Young-diagram inequalities for the SU(3) chain of linked squares

For each n ∈ ℤ, the sites aₙ, bₙ, cₙ and dₙ have three states (colours), P swaps two sites, and

H = Σₙ [P(aₙ, bₙ) + P(aₙ, cₙ) + P(bₙ, dₙ) + P(cₙ, dₙ) + P(dₙ, aₙ₊₁)].

Bound the ground-state energy per cell, e, in exact rationals.

Bounds and percentage ranges are rounded outwards (lower ends down, upper ends up), but values after ≈ are rounded to the nearest. The gap and percentages come from the printed bounds.

Averaged over n, let x = ⟨P(aₙ, bₙ) + P(aₙ, cₙ) + P(bₙ, dₙ) + P(cₙ, dₙ)⟩/4 and y = ⟨P(dₙ, aₙ₊₁)⟩, so that e = 4x + y. A block here is two groups of sites, with one coupling inside each and one between them. The sum P(A) of all swaps in a group equals Σ(column − row) over the boxes of its Young diagram, which has at most three rows and is written by row lengths. The swaps across are P(A; B) = P(A ∪ B) − P(A) − P(B), and α⊗β → γ gives the diagrams of A, B and A ∪ B. A block's lowest level, averaged over its images under the lattice's symmetries, is a linear inequality on the means, and a linear program combines these.

Single bonds give x ≥ −1 and y ≥ −1, so e ≥ −4 − 1 = −5. Such blocks of three gain nothing in x and y alone.

Blocks of four sites:
- P(a₁, d₁; b₁, c₁) is least for [11]⊗[2] → [211], at −2 + 1 − 1 = −2, tied with [2]⊗[11] → [211] and [2]⊗[2] → [22], so x ≥ −1/2 (the last optimum had −1).
Then e = 4x + y ≥ −2 − 1 = −3. An optimal point is x = −1/2, y = −1. Such blocks of five or six gain nothing in x and y alone.

Bring in the uncoupled p = ⟨P(bₙ, cₙ)⟩, q = ⟨P(bₙ, aₙ₊₁) + P(cₙ, aₙ₊₁) + P(dₙ, bₙ₊₁) + P(dₙ, cₙ₊₁)⟩/4, r = ⟨P(bₙ, cₙ₊₁) + P(cₙ, bₙ₊₁)⟩/2 and t = ⟨P(bₙ, bₙ₊₁) + P(cₙ, cₙ₊₁)⟩/2, which must cancel in the end:
- 3P(b₁, c₁, a₂; d₁) − P(b₁, c₁, a₂) is least for [21]⊗[1] → [211], at 3(−2 − 0) − 0 = −6, tied with [3]⊗[1] → [31], so 6x + 3y − p − 2q ≥ −6.
- 4P(b₁, c₁, b₂, c₂; d₁, a₂) + P(b₁, c₁, b₂, c₂) + 7P(d₁, a₂) is least for [211]⊗[11] → [222], at 4(−3 + 2 + 1) + (−2) + 7×(−1) = −9, tied with [22]⊗[2] → [222], [31]⊗[11] → [321] and [4]⊗[11] → [411], so 16x + 7y + 2p + 16q + 2r + 2t ≥ −9.
- 2P(c₁, a₂; d₁) − P(c₁, a₂) is least for [11]⊗[1] → [111], at 2(−3 + 1) − (−1) = −3, tied with [2]⊗[1] → [21], so 2x + 2y − q ≥ −3.
- −2P(b₁, c₁; b₂) + P(b₁, c₁) is least for [11]⊗[1] → [21], at −2(0 + 1) + (−1) = −3, tied with [2]⊗[1] → [3], so p − 2r − 2t ≥ −3.
Then e = (5/2)x + (1/12)(6x + 3y − p − 2q) + (1/36)(16x + 7y + 2p + 16q + 2r + 2t) + (5/18)(2x + 2y − q) + (1/36)(p − 2r − 2t) ≥ −5/4 − 1/2 − 1/4 − 5/6 − 1/12 = −35/12 ≈ −2.9167. An optimal point is x = −1/2, y = −11/12, p = −1/12, q = 1/6, r = 1, t = 11/24.

All two-group blocks of up to six among seven consecutive sites (ordered a₁, b₁, c₁, d₁, a₂, …), with 11 unknowns, stay at −35/12. The uncoupled p, q, r and t were picked with hindsight, by trying subsets of the means in this program's certificate.

From above, take products of antisymmetrized blocks. A swap is −1 inside one, and between blocks its mean is the chance of equal colours. Periods of 1, 2 and 3 cells were searched.
- Single sites, repeated every cell: give colour 1 to a₁, colour 2 to b₁, c₁ and colour 3 to d₁. Then x = 0 and y = 0, so e ≤ 0.
- Pairs, repeated every cell: antisymmetrize a₁b₁ in colours {1, 2} and c₁d₁ in colours {1, 3}. Then x = (−2×1 + 2×1/4)/4 = −3/8 and y = 1/4, so e ≤ −5/4 = −1.25.
- Up to three sites, repeated every three cells: antisymmetrize a₁b₁c₁ in a singlet, d₁a₂b₂ in a singlet, c₂d₂a₃ in a singlet and b₃c₃d₃ in a singlet. Then x = (−6×1 + 6×1/3)/12 = −1/3 and y = (−2×1 + 1/3)/3 = −5/9, so e ≤ −17/9 ≈ −1.8889.

Numerically, weighted clusters of 9 sites certify e ≥ −2.567 (0.8 s for the best cluster tried), and a matrix-product state of bond dimension 32 certifies e ≤ −2.478 (2 s). The gap between the rational bounds −35/12 and −17/9 is 1.028, about 25% of the best upper bound's depth below the infinite-temperature energy of 5/3. By the numerical bounds, the rational lower bound's own error is 34 to 43% of that gap.

The matrix-product state has x = −0.4415, y = −0.7119, p = 1.0000, q = 0.0480, r = 0.6762 and t = 0.6762 (uncertified). Its excess over −35/12 is the sum of each inequality's slack times its multiplier:

inequality | slack | multiplier | product
x ≥ −1/2 | 0.0585 | 5/2 | 0.1463
6x + 3y − p − 2q ≥ −6 | 0.1193 | 1/12 | 0.0099
16x + 7y + 2p + 16q + 2r + 2t ≥ −9 | 2.4255 | 1/36 | 0.0674
2x + 2y − q ≥ −3 | 0.6452 | 5/18 | 0.1792
p − 2r − 2t ≥ −3 | 1.2952 | 1/36 | 0.0360

These products, from the rounded means, add up to 0.4388.